The mixture A₄B₃C₂ in a three-dimensional trap, with Gaussian forces

Four bosons A of mass 4, three bosons B of mass 6 and two bosons C of mass 1 move in ℝ³, each with p²/2m + ½mx² (ħ = ω = 1). A pair at distance r has V = −0.2 exp(−r²) for AA, V = −0.2 exp(−r²) for AB, V = 0.2 exp(−r²) for AC, V = 0 for BB, V = −0.6 exp(−r²) for BC and V = 0.2 exp(−r²) for CC. E is the ground-state energy.

Bounds, including those on the pairs' levels, are rounded outwards (lower ones down, upper ones up); a tiny safety margin can shift even round values. The gap and percentages come from the printed numbers.

The total mass is 16 + 18 + 2 = 36. Post's identity makes H − 3/2 a sum of pair terms ½wp² + ½kr² + V, with k = mm′/36 and w = (m + m′)²/(36mm′). Bazley's projection certifies their levels.
pair | number | k | w | √(wk) | first order | level ≥
AA | 6 | 4/9 | 1/9 | 0.2222 | 0.3333 − 0.1089 | 0.2199
AB | 12 | 2/3 | 25/216 | 0.2778 | 0.4167 − 0.1186 | 0.2947
AC | 8 | 1/9 | 25/144 | 0.13889 | 0.2083 + 0.0593 | 0.2605
BB | 3 | 1 | 1/9 | 0.3333 | 0.5000 + 0 | 0.4999
BC | 6 | 1/6 | 49/216 | 0.19444 | 0.2917 − 0.1881 | 0.0557
CC | 1 | 1/36 | 1/9 | 0.05556 | 0.0833 + 0.0385 | 0.1114
So E ≥ 1.5 + 6 × 0.2199 + 12 × 0.2947 + 8 × 0.2605 + 3 × 0.4999 + 6 × 0.0557 + 0.1114 = 10.3851.

The internal kinetic energy of A₄, B₃ and C₂ can be reshared, since any normalized mix of pᵢ − P/N, pⱼ − P′/N′ and two species' relative momentum is conjugate to r, with P and P′ their total momenta. A share s from N bosons of total mass M gives like pairs w = 4s/M, and n unlike pairs √w = Σ√(s(N − 1)²/Mn) + √((M + M′)²/36MM′n). A gives 0.475 (was 4/9) to AA, 0.499 (was 1/2) to AB and 0.026 (was 1/18) to AC; B gives 0.469 (was 4/9) to AB, 0.415 (was 1/2) to BB and 0.116 (was 1/18) to BC; C gives 0.168 (was 4/9) to AC, 0.814 (was 1/2) to BC and 0.018 (was 1/18) to CC (0.95 s to optimize).
pair | w, rounded down | √(wk) | first order | level ≥
AA | 0.475 × 1/4 ≥ 0.11875 | 0.2297 | 0.3446 − 0.1071 | 0.2330
AB | [√(0.499 × 3/64) + √(0.469 × 1/54) + √(289/31104)]² ≥ 0.11732 | 0.27967 | 0.4195 − 0.1183 | 0.2979
AC | [√(0.026 × 9/128) + √(0.168 × 1/16) + √(9/256)]² ≥ 0.11070 | 0.1109 | 0.1664 + 0.0708 | 0.2272
BB | 0.415 × 2/9 ≥ 0.092222 | 0.30368 | 0.4555 + 0 | 0.4555
BC | [√(0.116 × 1/27) + √(0.814 × 1/12) + √(25/486)]² ≥ 0.30558 | 0.22568 | 0.3385 − 0.1661 | 0.1327
CC | 0.018 × 2 ≥ 0.036000 | 0.03162 | 0.0474 + 0.0640 | 0.0851
Now E ≥ 1.5 + 6 × 0.2330 + 12 × 0.2979 + 8 × 0.2272 + 3 × 0.4555 + 6 × 0.1327 + 0.0851 = 10.5382.

From above take exp(−½Σar²), with a = 0.52 for AA, 0.75 for AB, 0.085 for AC, 1 for BB, 0.26 for BC and 0.016 for CC. A pair has ⟨r²⟩ = (3/2)R and ⟨exp(−r²)⟩ = (1 + R)^(−3/2), where R is its resistance in a network of conductances a. Modes within A have stiffness 4 × 0.52 + 3 × 0.75 + 2 × 0.085 = 4.5, within B have stiffness 4 × 0.75 + 3 × 1 + 2 × 0.26 = 6.52 and within C have stiffness 4 × 0.085 + 3 × 0.26 + 2 × 0.016 = 1.152. Energies are rounded up.
pair | R | (3/4)a(1/m + 1/m′) | (3/4)kR | ⟨V⟩ | all such pairs
AA | 2/4.5 ≈ 0.44444 | 0.19500 | 0.14815 | −0.11520 | 1.36770
AB | (3/4)/4.5 + (2/3)/6.52 + 1/9.474 ≈ 0.37447 | 0.23438 | 0.18724 | −0.12411 | 3.57012
AC | (3/4)/4.5 + (1/2)/1.152 + 1/2.00955 ≈ 1.09832 | 0.07969 | 0.09153 | 0.06580 | 1.89616
BB | 2/6.52 ≈ 0.30675 | 0.25000 | 0.23007 | 0 | 1.44021
BC | (2/3)/6.52 + (1/2)/1.152 + 1/2.19223 ≈ 0.99243 | 0.22750 | 0.12406 | −0.21334 | 0.82932
CC | 2/1.152 ≈ 1.736 | 0.02400 | 0.03617 | 0.04420 | 0.10437
With the centre of mass, E ≤ 10.7079.

So 10.5382 ≤ E ≤ 10.7079. The gap 0.1697 is 4.2% of the trial state's Σ|⟨V⟩| = 4.03, and resharing closed 47% of Post's. Gaussians of the unrounded widths overshoot the reshared levels by totals of 0.0020 for AA, 0.0024 for AB, 0.0458 for AC, 0.0002 for BB, 0.0537 for BC and 0.0108 for CC, leaving 0.0548 for the trial state's extra kinetic energy and rounding. Attraction wins, as E is below the free 13.5.

Changing only AB gives:
V for AB | A's share to AB | Post | reshared | upper
0.2 exp(−r²) | 0.378 | 13.227 | 13.428 | 13.595
−0.1 exp(−r²) | 0.472 | 11.126 | 11.280 | 11.447
−0.4 exp(−r²) | 0.549 | 8.850 | 9.020 | 9.198